Exactly solvable pieces for the spin-3/2 Heisenberg model on the square-hexagon-dodecagon lattice with the short diagonals of its dodecagons, J = (1, −1/2, 1/2, −1/3)

Spins 3/2 sit on the infinite square-hexagon-dodecagon lattice with the short diagonals of its dodecagons. Its 2D cell has twelve sites (A1 to A12), and A9(1,0) is A9 shifted by (1,0) cells. Each cell's 30 bonds form four symmetry classes:
class 1, J₁ = 1: A1–A9(1,0), A2–A12(1,0), A3–A11(1,−1), A4–A10(0,1), A5–A6(−1,1), A7–A8(0,−1) (making dimers)
class 2, J₂ = −1/2: A1–A2, A3–A6, A4–A8, A5–A11, A7–A10, A9–A12 (making dimers)
class 3, J₃ = 1/2: A1–A3, A2–A8, A4–A11, A5–A12, A6–A7, A9–A10 (making dimers)
class 4, J₄ = −1/3: A1–A6, A1–A8, A2–A3, A2–A4, A3–A7, A4–A5, A5–A9, A6–A10, A7–A9, A8–A11, A10–A12, A11–A12 (short diagonals, making hexagons)
H = Σ J Sᵢ·Sⱼ counts each bond once, with ħ = 1. Bound the ground-state energy per site, e.

Decimal bounds are rounded outwards (lower ones down, upper ones up). Gaps and percentages come from the printed numbers.

Let cₖ be the mean of ⟨S·S⟩ over class k. The classes have 1/2, 1/2, 1/2 and 1 bonds per site, so e = (1/2)c₁ − (1/4)c₂ + (1/4)c₃ − (1/3)c₄. An operator inequality on a small piece, averaged over its symmetry copies, constrains c₁, c₂, c₃ and c₄ in any state. Minimizing e under such constraints gives a lower bound. A piece's sites are numbered as listed, and a sum of spins shares its letter with its quantum number.

Single bonds allow −15/4 ≤ c₁, c₂, c₃, c₄ ≤ 9/4, so e ≥ −33/8, with the optimum c = (−15/4, 9/4, −15/4, 9/4).

Stars.
(a) On the two-arm star {A1, A3, A9(1,0)}, K = S₂+S₃ and T = S₁+K give S₁·K = (1/2)T(T+1) − (1/2)K(K+1) − 15/8, with minimum −6 at (K, T) = (3, 3/2) (next −9/2 at (2, 1/2), then −7/2 at (3, 5/2)). Its bonds 1–3 (class 1) and 1–2 (class 3) give c₁ + c₃ ≥ −6, which the last optimum's −15/2 violates.
By c₁ ≥ −15/4, c₂ ≤ 9/4, c₄ ≤ 9/4 and (a), e = (1/4)c₁ + (1/4)(−c₂) + (1/3)(−c₄) + (1/4)(c₁ + c₃) ≥ −15/16 − 9/16 − 3/4 − 3/2 = −15/4, now at c = (−15/4, 9/4, −9/4, 9/4).

Simplices gain nothing, as c = (−15/4, 9/4, −9/4, 9/4) still satisfies the one inequality kept for these pieces: c₂ + c₃ + c₄ ≥ −21/4, from equal weights on the triangle {A1, A3, A6}.

Complete multipartite pieces gain nothing, as c = (−15/4, 9/4, −9/4, 9/4) still satisfies all 3 inequalities kept for these pieces, which aren't listed here.

Pieces with weighted inner bonds.
(b) On the triangle {A1, A2, A8}, K = S₂+S₃ and T = S₁+K give −4S₁·K + 3S₂·S₃ = −2T(T+1) + (7/2)K(K+1) − 15/4, with minimum −57/4 at (K, T) = (1, 5/2) and (2, 7/2) (next −45/4 at (0, 3/2) and (3, 9/2), then −17/4 at (1, 3/2)). Its bonds 1–2 (class 2), 2–3 (class 3) and 1–3 (class 4), counted with their weights, give −4c₂ + 3c₃ − 4c₄ ≥ −57/4, which the last optimum's −99/4 violates.
By c₁ ≥ −15/4, c₄ ≤ 9/4, (a) and (b), e = (7/16)c₁ + (1/12)(−c₄) + (1/16)(c₁ + c₃) + (1/16)(−4c₂ + 3c₃ − 4c₄) ≥ −105/64 − 3/16 − 3/8 − 57/64 = −99/32, now at c = (−15/4, −3/8, −9/4, 9/4).

Trial states give upper bounds.
Point the spins in a plane, with A1 at 0°, A2 at 75°, A3 at 125°, A4 at 50°, A5 at 135°, A6 at 30°, A7 at 210°, A8 at 310°, A9 at 185°, A10 at 310°, A11 at 230°, A12 at 260°, and turn them by 355° and 280° per cell along the two axes. Then c₁ = (9/4)cos 180°, c₂ = (3/4)cos 75° + (3/4)cos 95° + (3/4)cos 100°, c₃ = (3/2)cos 125° + (3/4)cos 180° and c₄ = (3/8)cos 25° + (3/8)cos 30° + (3/4)cos 50° + (3/8)cos 80° + (3/8)cos 85°, so e ≤ −1.9420.
Put A2, A3, A4, A5, A7 and A9 down and A1, A6, A8, A10, A11 and A12 up in every cell. Then 6 of 6, 6 of 6, 6 of 6 and 0 of 12 bonds are antiparallel, so c = (−9/4, −9/4, −9/4, 9/4) and e ≤ −15/8 = −1.875.
On each antiparallel bond of class 1 or 3, with i up and j down, now apply exp(−2iθ SˣᵢSʸⱼ), and write s = sin θ, u = cos θ. These gates commute, and a partner of spin S shortens a site's mean spin by u^(2S). Summing 2S over a site's partners gives m = 6. With g = uᵐ⁻¹, a gated bond's ⟨S·S⟩ is multiplied by gᵢgⱼ + s(gᵢ + gⱼ), and any other's by u^(2S) for each partner that its ends don't share:
  c₁ = −(9/4)u¹⁰ − (9/2)su⁵
  c₂ = −(9/4)u¹²
  c₃ = −(9/4)u¹⁰ − (9/2)su⁵
  c₄ = (9/4)u¹²
At s = 0.16, c ≈ (−2.6512, −1.9258, −2.6512, 1.9258) and e ≤ −2.1488.
Or isolate the bonds {A1, A9(1,0)}, {A2, A12(1,0)}, {A3, A11(1,−1)}, {A4, A10(0,1)}, {A5, A6(−1,1)} and {A7, A8(0,−1)}, repeated in every cell. Rotation-averaged ground states make all other bonds vanish. So e ≤ (−6 × 15/4)/12 = −15/8 = −1.875.

Each row keeps the pieces above it, except in the last column. Gaps run from the exact fractions above to the −2.1488 of the gated state, relative to its magnitude.
pieces added | inequalities kept for these pieces (the strongest for each left side) | e ≥ | gap | e ≥ from these and single bonds
single bonds | 8 | −4.1250 | 92% | −4.1250
stars | 19 | −3.7500 | 75% | −3.7500
simplices | 1 | −3.7500 | 75% | −4.1250
complete multipartite pieces | 3 | −3.7500 | 75% | −4.1250
pieces with weighted inner bonds | 171 | −3.0938 | 44% | −3.1250
The last column also rests on:
  −2c₂ + 3c₃ − 2c₄ ≥ −45/4, from weights 3 (2–3) and −2 (1–2, 1–3) on the triangle {A1, A2, A8}
  for pieces with weighted inner bonds, e = (1/2)c₁ + (1/12)(−c₄) + (1/24)(−2c₂ + 3c₃ − 2c₄) + (1/24)(−4c₂ + 3c₃ − 4c₄) ≥ −15/8 − 3/16 − 15/32 − 19/32 = −25/8
Of the inequalities kept in all rows together, 190 aren't printed above, as no bound in the table needs them.

So −3.0938 ≤ e ≤ −2.1488. The gated state leaves slack 1.0988 in c₁ ≥ −15/4, 0.3242 in c₄ ≤ 9/4, 0.6976 in (a) and 6.2964 in (b). Multiplied by 7/16, 1/12, 1/16 and 1/16, that is 50.9%, 2.9%, 4.6% and 41.6% of the gap of 0.9450. With e ≤ −2.1488, single bonds and the lettered inequalities force c₁ ≤ −1.672; c₄ ≥ −2.554.

Varying J₄ alone needs no new inequality. The bound is then a broken line:
J₄ | optimal c | e ≥
−2 to −1/4 | (−15/4, −3/8, −9/4, 9/4) | −75/32 + (9/4)J₄
−1/4 to 0 | (−15/4, 9/4, −9/4, −3/8) | −3 − (3/8)J₄